Enclosing the natural occupation numbers of tetrahydrothiophene

Tetrahydrothiophene, C₄H₈S, has the SMILES C1CCSC1, whose order numbers its heavy atoms. The conformer taken has these (x, y, z) in Å and their images under (x, y) → (−x, −y): C1 (−0.27, −0.72, 0.71), C3 (−0.15, 1.33, −0.63), S4 (0, 0, −1.84), H on C1 (0.12, −1.31, 1.56), H on C1 (−1.36, −0.70, 0.79), H on C3 (0.49, 2.17, −0.92), H on C3 (−1.19, 1.68, −0.59). Ĥ is the Coulomb Hamiltonian of 8 electrons (40 more are frozen) in 8 orbitals: 10b² 12a² 13a² 11b² of Hartree–Fock (RHF) in cc-pVDZ, and the span of their 4 most occupied MP2 natural virtuals. Its rounded integrals define a finite-basis problem, not the continuum one. Energies are in mEh, with totals counted from E(RHF) = −553.671 Eh. The Fock levels are 10b −481 (30% on S4), 12a −479 (45% on H), 13a −417 (63% on S4), 11b −326 (87% on S4), 12b 326 (56% on S4), 14a 517, 13b 723 and 15a 739. Percentages are uncertified weights of orbitals on atoms (all H together) and, below, of vectors in excitations i → a of the RHF determinant (only the largest are listed).

ψ is the lowest of 900 ¹A states (in C₂), and n₁ ≥ … ≥ n₈ are the eigenvalues of its spin-summed one-electron density matrix. Given sharp floors L under its energy and β under the next level, bound them from the energies E and occupations of trial states φ: the normalized Møller–Plesset wavefunctions through a given order. Bounds are rounded outwards. Widths are taken from the printed bounds; other table entries, intermediate steps and diagnostics use unrounded values.

As an exception, sums of occupations come from their rounded bounds. The margin (±) from Weyl's inequality is rounded up.

The second ¹A level (99% 11b → 12b), rounded down, is β = 286. A verified Cholesky factorization of Ĥ − β plus a rank-one term proves that only ψ lies below it (this step needs the whole matrix, and is not timed below). A converged Temple bound gives L ≈ −42.804. By Eckart, the angle between φ and ψ has sin²θ ≤ (E − L)/(β − L). Half of any orbital's occupation is a probability, sin²α, and no measurement separates two states by more than their angle, so α moves by at most θ. By min–max this holds for each n_k.

Order 2 lies 0.24542 above L, so θ ≤ arcsin √(0.24542/328.804) ≈ 0.02733. Its n₅ = 0.0165 has α = 0.0908, so ψ's lies between 2 sin²(0.0908 − θ) and 2 sin²(0.0908 + θ), in [0.008, 0.028]. Its n₄ = 1.9772 has α = 1.4639, so ψ's lies between 2 sin²(1.4639 − θ) and 2 sin²(1.4639 + θ), in [1.964, 1.988]. Weyl's inequality with the trace distance gives only n₅ = 0.0165 ± 0.0547, which does not even prove it positive. The last column divides by the uncertified true n₅ = 0.0195.
φ | dimension | ms to find φ | E − L | θ ≤ | true θ (uncertified) | n₄ of φ | of ψ | n₅ of φ | of ψ | width/n₅
RHF | 1 | <0.1 | 42.8 | 0.370 | 0.17 | 2 | [1.739, 2] | 0 | [0, 0.261] | 13
order 1 | 81 | 0.7 | 2.63 | 0.0896 | 0.047 | 1.9843 | [1.937, 2] | 0.0114 | [0, 0.054] | 2.8
order 2 | 611 | 1 | 0.245 | 0.0274 | 0.015 | 1.9772 | [1.964, 1.988] | 0.0165 | [0.008, 0.028] | 1.0
order 3 | 891 | 2 | 0.0280 | 0.00923 | 0.0051 | 1.9755 | [1.9712, 1.9795] | 0.0185 | [0.0151, 0.0223] | 0.37
order 4 | 900 | 2 | 0.00327 | 0.00316 | 0.0017 | 1.9752 | [1.9737, 1.9766] | 0.0192 | [0.0180, 0.0205] | 0.13
order 6 | 900 | 3 | 4.44×10⁻⁵ | 0.000368 | 0.00019 | 1.9751 | [1.97489, 1.97523] | 0.0195 | [0.01936, 0.01966] | 0.015

With order 6's θ ≤ 0.000368:
occupation | φ's natural orbital | in φ | α | in ψ
n₁ | 100% 12a | 1.99992 | 1.56453 | [1.999912, 1.999931]
n₂ | 100% 10b | 1.98879 | 1.49587 | [1.98868, 1.98891]
n₃ | 100% 13a | 1.97810 | 1.46597 | [1.97795, 1.97826]
n₄ | 100% 11b | 1.97506 | 1.45890 | [1.97489, 1.97523]
n₅ | 100% 12b | 0.01951 | 0.09892 | [0.01936, 0.01966]
n₆ | 100% 14a | 0.01828 | 0.09575 | [0.01813, 0.01842]
n₇ | 100% 13b | 0.01111 | 0.07460 | [0.01100, 0.01122]
n₈ | 100% 15a | 0.00923 | 0.06797 | [0.00912, 0.00933]

The weak occupations, from n₅ on, add up to [0.0576, 0.0587], while 8 less the others gives [0.05766, 0.05857]. Between 0.02 and 1.98, a common rule for choosing active orbitals, lie n₃ to n₄, and provably no others. Lowering L by 0.1 would widen n₅ to [0.013, 0.027], by 1 to [0.003, 0.048] and by 10 to [0, 0.144].